A lower bound worked in full for H₂CN⁻ with C–N at 1.5 Å, (4e, 4o)

The model geometry is planar C2v, with these bond lengths in Å: C–N 1.23; each C–H 1.18. Angle: H1–C–H2 105°. From there C–N is set to 1.5 Å, the pieces moving rigidly. H is the Coulomb Hamiltonian of 4 electrons in the 4 natural orbitals of a ¹A₁ CASSCF/cc-pVDZ solution, with 6 inner orbitals (4 a₁, 2 b₂) kept full.

Orbitals (C2v labels; main atomic weights):
1 (a₁): σ(C–N); N 2p 52%, C 2p 29%
2 (b₁): π(C–N); C 2p 58%, N 2p 41%
3 (b₁): π*(C–N); N 2p 58%, C 2p 42%
4 (a₁): σ*(C–N); N 2p 41%, C 2s 24%, C 2p 22%

With E_pq = Σ_σ a†_pσ a_qσ, and leaving out the constant energy of the nuclei and inner orbitals, H = Σ h_pq E_pq + ½ Σ (pq|rs)(E_pq E_rs − δ_qr E_ps). The integrals below, rounded to whole millihartrees (mEh), define this finite model, whose lower bounds say nothing about the continuum. Those not related to them by permutation symmetry are zero.
h₁₁ = −1862, h₂₂ = −1428, h₃₃ = −1284, h₄₄ = −1169, h₁₄ = 18, h₂₃ = 47
(11|11) = 630, (22|22) = 444, (33|33) = 518, (44|44) = 668, (11|22) = 474, (11|33) = 498, (11|44) = 628, (22|33) = 464, (22|44) = 490, (33|44) = 534
(12|12) = 38, (13|13) = 18, (14|14) = 169, (23|23) = 157, (24|24) = 30, (34|34) = 40
(11|14) = −16, (11|23) = −27, (12|13) = 5, (12|24) = 11, (12|34) = 35, (13|24) = 21, (13|34) = 3, (14|22) = 5, (14|23) = 129, (14|33) = −35, (14|44) = −38, (23|33) = −43, (23|44) = −35, (24|34) = 6

Enclose its lowest singlet energy E by a trial state and a certificate short enough to check.

Energy bounds are rounded outwards (lower ones down, upper ones up), and floors on eigenvalues and the certificate's constant are rounded down. Gaps come from the printed energies.

The determinant Φ with occupations |2200⟩ has E₀ = 2h₁₁ + 2h₂₂ + (11|11) + (22|22) + 4(11|22) − 2(12|12) = −3686. These orthogonal functions have its spin:
E₃₂²Φ/2, with coupling to Φ (23|23) = 157, lies −2h₂₂ + 2h₃₃ − (22|22) + (33|33) − 4(11|22) + 4(11|33) + 2(12|12) − 2(13|13) = 498 above it
E₃₂E₄₁Φ, with squared norm 4 and coupling to Φ −2(13|24) + 4(14|23) = 474
E₄₁²Φ/2, with coupling to Φ (14|14) = 169
E₃₁²E₄₂²Φ/4, with coupling to Φ 0
On Φ and these, H − E₀ has the lower triangle [0; 157, 498; 474, 446, 5176; 169, 0, 446, 1504; 0, 169, 474, 157, 2022]. The coefficients 1, −0.23, −0.06, −0.09, 0.04 give E ≤ −3686 − 88.5134/1.077 ≤ −3768.18. Full CI, which is numerically exact, gives E ≤ −3772.867, so the correlation energy E₀ − E is 86.867 mEh.

On 4 electrons, H is a sum over pairs of K = (h + h′)/3 + v, where h and h′ act on the pair's two electrons and v is their repulsion. A singlet has on average 3 singlet and 3 triplet pairs. Each costs at least K's lowest eigenvalue for its spin (the D condition). The normalized pair 11 has 2×(−1862)/3 + 630 = −611.3, and 12 has (−1862 − 1428)/3 + 474 ± 38. Here are K's blocks, as rounded lower triangles, each with a floor on its eigenvalues that was proved by exact elimination.
Singlet 11, 14, 22, 23, 33, 44: [−611.3; −14.1, −213.3; 38.0, 15.6, −508.0; 7.1, 56.0, 22.2, −283.0; 18.0, 4.2, 157.0, −38.7, −338.0; 169.0, −45.3, 30.0, 8.5, 40.0, −111.3] ≥ −670.5
Singlet 12, 13, 24, 34: [−584.7; −6.3, −532.7; 22.0, 164.0, −345.7; 150.0, −26.0, −13.3, −243.7] ≥ −647.8
Triplet 12, 13, 24, 34: [−660.7; −16.3, −568.7; 0, −94.0, −405.7; −108.0, 32.0, −25.3, −323.7] ≥ −693.4
Triplet 14, 23: [−551.3; 14.0, −597.0] ≥ −601.0
So E ≥ −3×670.5 − 3×693.4 = −4091.7, a gap of 367% of the correlation energy.

Holes give the Q condition. The full shell has the Fock elements F₁₁ = −1862 + 630 + 2×474 − 38 + 2×498 − 18 + 2×628 − 169 = 1743, F₂₂ = −1428 + 444 + 2×474 − 38 + 2×464 − 157 + 2×490 − 30 = 1647, F₃₃ = −1284 + 518 + 2×498 − 18 + 2×464 − 157 + 2×534 − 40 = 2011, F₄₄ = −1169 + 668 + 2×628 − 169 + 2×490 − 30 + 2×534 − 40 = 2564, F₁₄ = −110 and F₂₃ = −131, and the energy tr(h + F) = 2222. Its 4 holes have −F for h and the same repulsion, and form 3 singlet and 3 triplet pairs.
Singlet 11, 14, 22, 23, 33, 44: [−532.0; 29.2, −638.7; 38.0, 15.6, −654.0; 7.1, 56.0, 61.8, −598.3; 18.0, 4.2, 157.0, 0.9, −822.7; 169.0, −1.9, 30.0, 8.5, 40.0, −1041.3] ≥ −1096.7
Singlet 12, 13, 24, 34: [−618.0; 21.7, −735.3; 52.7, 164.0, −883.7; 150.0, 4.7, 14.7, −951.0] ≥ −1009.1
Triplet 12, 13, 24, 34: [−694.0; 11.7, −771.3; −30.7, −94.0, −943.7; −108.0, 1.3, 2.7, −1031.0] ≥ −1063.0
Triplet 14, 23: [−976.7; 14.0, −912.3] ≥ −979.7
So E ≥ 2222 − 3×1096.7 − 3×1063.0 = −4257.1, a gap of 557%.

Subtracting squares first does better. Let γ_pq = ⟨E_pq⟩ and Γ_pq,rs = Σ_στ ⟨a†_pσ a†_qτ a_sτ a_rσ⟩ = Γ_qp,sr = Γ_rs,pq in a real state, so that ⟨H⟩ = Σ h_pq γ_pq + ½ Σ (pr|qs) Γ_pq,rs. ‖B‖² is ⟨B†B⟩ summed over any spin components, P†_pq = a†_p↑a†_q↓ + a†_q↑a†_p↓ (one term if p = q), and T†_pq creates a normalized triplet pair.
s₁ = ‖E₂₃ + 0.76E₁₄ + 0.36E₃₂ + 0.21E₄₁‖² = 0.0441γ₁₁ + 0.1296γ₂₂ + γ₃₃ + 0.5776γ₄₄ + 0.6217Γ₁₄,₄₁ + 1.1296Γ₂₃,₃₂ + 0.3192Γ₁₁,₄₄ + 0.9672Γ₁₂,₄₃ + 1.6712Γ₁₃,₄₂ + 0.72Γ₂₂,₃₃
s₂ = ‖T†₁₄‖² = 3 − 1.5γ₁₁ − 1.5γ₄₄ + 0.5Γ₁₄,₁₄ − 0.5Γ₁₄,₄₁
s₃ = ‖P†₂₂ + 0.84P†₂₃ + 0.35P†₁₄ + 0.15P†₃₃‖² = 2.6787 − 0.1225γ₁₁ − 1.7056γ₂₂ − 0.7281γ₃₃ − 0.1225γ₄₄ − 1.932γ₂₃ + 0.1225Γ₁₄,₁₄ + 0.1225Γ₁₄,₄₁ + 0.5Γ₂₂,₂₂ + 0.7056Γ₂₃,₂₃ + 0.7056Γ₂₃,₃₂ + 0.01125Γ₃₃,₃₃ + 0.7Γ₁₄,₂₂ + 0.588Γ₁₄,₂₃ + 0.588Γ₁₄,₃₂ + 0.105Γ₁₄,₃₃ + 1.68Γ₂₂,₂₃ + 0.15Γ₂₂,₃₃ + 0.252Γ₂₃,₃₃
s₄ = ‖P†₁₁ + 0.33P†₂₂ + 0.13P†₄₄ + 0.1P†₃₃‖² = 1.1358 − γ₁₁ − 0.1089γ₂₂ − 0.01γ₃₃ − 0.0169γ₄₄ + 0.5Γ₁₁,₁₁ + 0.05445Γ₂₂,₂₂ + 0.005Γ₃₃,₃₃ + 0.00845Γ₄₄,₄₄ + 0.33Γ₁₁,₂₂ + 0.1Γ₁₁,₃₃ + 0.13Γ₁₁,₄₄ + 0.033Γ₂₂,₃₃ + 0.0429Γ₂₂,₄₄ + 0.013Γ₃₃,₄₄
s₅ = ‖P†₁₂ + 0.2P†₂₄ + 0.16P†₃₄ + 0.06P†₁₃‖² = 2.1384 − 1.0036γ₁₁ − 1.04γ₂₂ − 0.0292γ₃₃ − 0.0656γ₄₄ − 0.4192γ₁₄ − 0.184γ₂₃ + Γ₁₂,₁₂ + Γ₁₂,₂₁ + 0.0036Γ₁₃,₁₃ + 0.0036Γ₁₃,₃₁ + 0.04Γ₂₄,₂₄ + 0.04Γ₂₄,₄₂ + 0.0256Γ₃₄,₃₄ + 0.0256Γ₃₄,₄₃ + 0.12Γ₁₂,₁₃ + 0.4Γ₁₂,₂₄ + 0.12Γ₁₂,₃₁ + 0.32Γ₁₂,₃₄ + 0.4Γ₁₂,₄₂ + 0.32Γ₁₂,₄₃ + 0.024Γ₁₃,₂₄ + 0.0192Γ₁₃,₃₄ + 0.024Γ₁₃,₄₂ + 0.0192Γ₁₃,₄₃ + 0.064Γ₂₄,₃₄ + 0.064Γ₂₄,₄₃
s₆ = ‖E₁₄ + 0.13E₃₂ + 0.12E₄₁ − 0.1E₃₃‖² = 0.0144γ₁₁ + 0.0169γ₂₂ + 0.01γ₃₃ + γ₄₄ − 0.026γ₂₃ + 1.0144Γ₁₄,₄₁ + 0.0169Γ₂₃,₃₂ + 0.01Γ₃₃,₃₃ + 0.24Γ₁₁,₄₄ + 0.26Γ₁₂,₄₃ + 0.0312Γ₁₃,₄₂ − 0.224Γ₁₃,₄₃ − 0.026Γ₂₃,₃₃
s₇ = ‖P†₂₂ − 0.35P†₁₁ + 0.26P†₃₃‖² = 1.1901 − 0.1225γ₁₁ − γ₂₂ − 0.0676γ₃₃ + 0.06125Γ₁₁,₁₁ + 0.5Γ₂₂,₂₂ + 0.0338Γ₃₃,₃₃ − 0.35Γ₁₁,₂₂ − 0.091Γ₁₁,₃₃ + 0.26Γ₂₂,₃₃
s₈ = ‖E₁₃ + 0.46E₂₄ + 0.3E₃₄ + 0.15E₂₁‖² = 0.0225γ₁₁ + γ₃₃ + 0.3016γ₄₄ + 0.138γ₁₄ + 0.0225Γ₁₂,₂₁ + Γ₁₃,₃₁ + 0.2116Γ₂₄,₄₂ + 0.09Γ₃₄,₄₃ + 0.3Γ₁₁,₂₃ + 0.138Γ₁₂,₂₄ + 0.09Γ₁₃,₂₄ + 0.92Γ₁₄,₃₂ + 0.6Γ₁₄,₃₃ + 0.276Γ₂₄,₄₃
s₉ = ‖E₃₄ + 0.67E₂₁ − 0.49E₂₄ − 0.17E₁₃‖² = 0.4489γ₁₁ + 0.0289γ₃₃ + 1.2401γ₄₄ − 0.6566γ₁₄ + 0.4489Γ₁₂,₂₁ + 0.0289Γ₁₃,₃₁ + 0.2401Γ₂₄,₄₂ + Γ₃₄,₄₃ − 0.2278Γ₁₁,₂₃ − 0.6566Γ₁₂,₂₄ + 1.34Γ₁₃,₂₄ + 0.1666Γ₁₄,₃₂ − 0.34Γ₁₄,₃₃ − 0.98Γ₂₄,₄₃
s₁₀ = ‖P†₁₃ − 0.06P†₁₂ − 0.04P†₃₄ + 0.01P†₂₄‖² = 2.0106 − 1.0036γ₁₁ − 0.0037γ₂₂ − 1.0016γ₃₃ − 0.0017γ₄₄ + 0.0812γ₁₄ + 0.1208γ₂₃ + 0.0036Γ₁₂,₁₂ + 0.0036Γ₁₂,₂₁ + Γ₁₃,₁₃ + Γ₁₃,₃₁ + 0.0001Γ₂₄,₂₄ + 0.0001Γ₂₄,₄₂ + 0.0016Γ₃₄,₃₄ + 0.0016Γ₃₄,₄₃ − 0.12Γ₁₂,₁₃ − 0.0012Γ₁₂,₂₄ − 0.12Γ₁₂,₃₁ + 0.0048Γ₁₂,₃₄ − 0.0012Γ₁₂,₄₂ + 0.0048Γ₁₂,₄₃ + 0.02Γ₁₃,₂₄ − 0.08Γ₁₃,₃₄ + 0.02Γ₁₃,₄₂ − 0.08Γ₁₃,₄₃ − 0.0008Γ₂₄,₃₄ − 0.0008Γ₂₄,₄₃

In ⟨H⟩ − 151s₁ − 135.5s₂ − 41s₃ − 196.3s₄ − 68s₅ − 269.5s₆ − 84.8s₇ − 55s₈ − 32s₉ − 9s₁₀, these coefficients change:
constant: −3×135.5 − 2.6787×41 − 1.1358×196.3 − 2.1384×68 − 1.1901×84.8 − 2.0106×9 ≥ −1003.72
γ₁₁: −1862 − 0.0441×151 + 1.5×135.5 + 0.1225×41 + 196.3 + 1.0036×68 − 0.0144×269.5 + 0.1225×84.8 − 0.0225×55 − 0.4489×32 + 1.0036×9 ≈ −1395.9
γ₂₂: −1428 − 0.1296×151 + 1.7056×41 + 0.1089×196.3 + 1.04×68 − 0.0169×269.5 + 84.8 + 0.0037×9 ≈ −1205.26
γ₃₃: −1284 − 151 + 0.7281×41 + 0.01×196.3 + 0.0292×68 − 0.01×269.5 + 0.0676×84.8 − 55 − 0.0289×32 + 1.0016×9 ≈ −1445.07
γ₄₄: −1169 − 0.5776×151 + 1.5×135.5 + 0.1225×41 + 0.0169×196.3 + 0.0656×68 − 269.5 − 0.3016×55 − 1.2401×32 + 0.0017×9 ≈ −1365.92
γ₁₄: 36 + 0.4192×68 − 0.138×55 + 0.6566×32 − 0.0812×9 ≈ 77.2
γ₂₃: 94 + 1.932×41 + 0.184×68 + 0.026×269.5 − 0.1208×9 ≈ 191.64
Γ₁₁,₁₁: 315 − 0.5×196.3 − 0.06125×84.8 ≈ 211.66
Γ₁₂,₁₂: 474 − 68 − 0.0036×9 ≈ 405.97
Γ₁₂,₂₁: 38 − 68 − 0.0225×55 − 0.4489×32 − 0.0036×9 ≈ −45.63
Γ₁₃,₁₃: 498 − 0.0036×68 − 9 ≈ 488.76
Γ₁₃,₃₁: 18 − 0.0036×68 − 55 − 0.0289×32 − 9 ≈ −47.17
Γ₁₄,₁₄: 628 − 0.5×135.5 − 0.1225×41 ≈ 555.23
Γ₁₄,₄₁: 169 − 0.6217×151 + 0.5×135.5 − 0.1225×41 − 1.0144×269.5 = −135.53
Γ₂₂,₂₂: 222 − 0.5×41 − 0.05445×196.3 − 0.5×84.8 ≈ 148.41
Γ₂₃,₂₃: 464 − 0.7056×41 ≈ 435.07
Γ₂₃,₃₂: 157 − 1.1296×151 − 0.7056×41 − 0.0169×269.5 ≈ −47.05
Γ₂₄,₂₄: 490 − 0.04×68 − 0.0001×9 ≈ 487.28
Γ₂₄,₄₂: 30 − 0.04×68 − 0.2116×55 − 0.2401×32 − 0.0001×9 ≈ 7.96
Γ₃₃,₃₃: 259 − 0.01125×41 − 0.005×196.3 − 0.01×269.5 − 0.0338×84.8 ≈ 252
Γ₃₄,₃₄: 534 − 0.0256×68 − 0.0016×9 ≈ 532.24
Γ₃₄,₄₃: 40 − 0.0256×68 − 0.09×55 − 32 − 0.0016×9 ≈ 1.29
Γ₄₄,₄₄: 334 − 0.00845×196.3 ≈ 332.34
Γ₁₁,₂₂: 38 − 0.33×196.3 + 0.35×84.8 ≈ 2.9
Γ₁₁,₂₃: 10 − 0.3×55 + 0.2278×32 ≈ 0.79
Γ₁₁,₃₃: 18 − 0.1×196.3 + 0.091×84.8 ≈ 6.09
Γ₁₁,₄₄: 169 − 0.3192×151 − 0.13×196.3 − 0.24×269.5 ≈ 30.6
Γ₁₂,₁₃: −54 − 0.12×68 + 0.12×9 = −61.08
Γ₁₂,₂₄: 22 − 0.4×68 − 0.138×55 + 0.6566×32 + 0.0012×9 ≈ 8.23
Γ₁₂,₃₁: 10 − 0.12×68 + 0.12×9 = 2.92
Γ₁₂,₃₄: 42 − 0.32×68 − 0.0048×9 ≈ 20.2
Γ₁₂,₄₂: 10 − 0.4×68 + 0.0012×9 ≈ −17.19
Γ₁₂,₄₃: 258 − 0.9672×151 − 0.32×68 − 0.26×269.5 − 0.0048×9 ≈ 20.08
Γ₁₃,₂₄: 70 − 0.024×68 − 0.09×55 − 1.34×32 − 0.02×9 ≈ 20.36
Γ₁₃,₃₄: 6 − 0.0192×68 + 0.08×9 ≈ 5.41
Γ₁₃,₄₂: 258 − 1.6712×151 − 0.024×68 − 0.0312×269.5 − 0.02×9 ≈ −4.57
Γ₁₃,₄₃: −70 − 0.0192×68 + 0.224×269.5 + 0.08×9 ≈ −10.22
Γ₁₄,₂₂: 22 − 0.7×41 = −6.7
Γ₁₄,₂₃: 70 − 0.588×41 ≈ 45.89
Γ₁₄,₃₂: 42 − 0.588×41 − 0.92×55 − 0.1666×32 ≈ −38.04
Γ₁₄,₃₃: 6 − 0.105×41 − 0.6×55 + 0.34×32 ≈ −20.43
Γ₂₂,₂₃: −1.68×41 = −68.88
Γ₂₂,₃₃: 157 − 0.72×151 − 0.15×41 − 0.033×196.3 − 0.26×84.8 ≈ 13.6
Γ₂₂,₄₄: 30 − 0.0429×196.3 ≈ 21.58
Γ₂₃,₃₃: −86 − 0.252×41 + 0.026×269.5 ≈ −89.33
Γ₂₄,₃₄: −70 − 0.064×68 + 0.0008×9 ≈ −74.34
Γ₂₄,₄₃: 12 − 0.064×68 − 0.276×55 + 0.98×32 + 0.0008×9 ≈ 23.84
Γ₃₃,₄₄: 40 − 0.013×196.3 ≈ 37.45
Sharing each, unrounded, among its equal moments gives new integrals, and a new K.
Singlet 11, 14, 22, 23, 33, 44: [−507.29; −4.43, −500.91; 2.90, −4.74, −506.69; 0.56, 3.93, −3.53, −495.43; 6.09, −14.44, 13.60, −17.99, −459.39; 30.60, −35.54, 21.58, 8.49, 37.45, −245.93] ≥ −510.91
Singlet 12, 13, 24, 34: [−506.72; 2.86, −505.41; 8.39, 7.89, −361.83; 20.14, 10.46, 6.69, −403.46] ≥ −510.92
Triplet 12, 13, 24, 34: [−415.45; −0.06, −411.07; −0.16, 12.46, −377.74; 0.06, −5.05, −17.15, −406.05] ≥ −415.46
Triplet 14, 23: [−229.85; 41.97, −401.32] ≥ −411.05
So E ≥ −1003.72 − 3×510.92 − 3×415.46 = −3782.86, a gap of 12%, and with the short trial state −3782.86 ≤ E ≤ −3768.18.

What each square buys, with the weights optimized afresh each time:
square | E ≥ with those up to it | E ≥ with all but it
s₁ | −3989 | −3931.2
s₂ | −3907.1 | −3880.8
s₃ | −3888.7 | −3827.1
s₄ | −3871.2 | −3859.2
s₅ | −3837.3 | −3835.9
s₆ | −3813.6 | −3817.7
s₇ | −3800.0 | −3810.6
s₈ | −3793.3 | −3793.9
s₉ | −3784.2 | −3789.8
s₁₀ | −3782.8 | −3784.2

A semidefinite program over all squares of aa, a†a† and a†a (DQG) certifies −3775.98 (a gap of 3.6%, in 0.02 s). Adding T1 and T2′, the sums of two squares of cubic operators whose three-electron terms cancel, gives −3773.095 (a gap of 0.26%, in 0.04 s).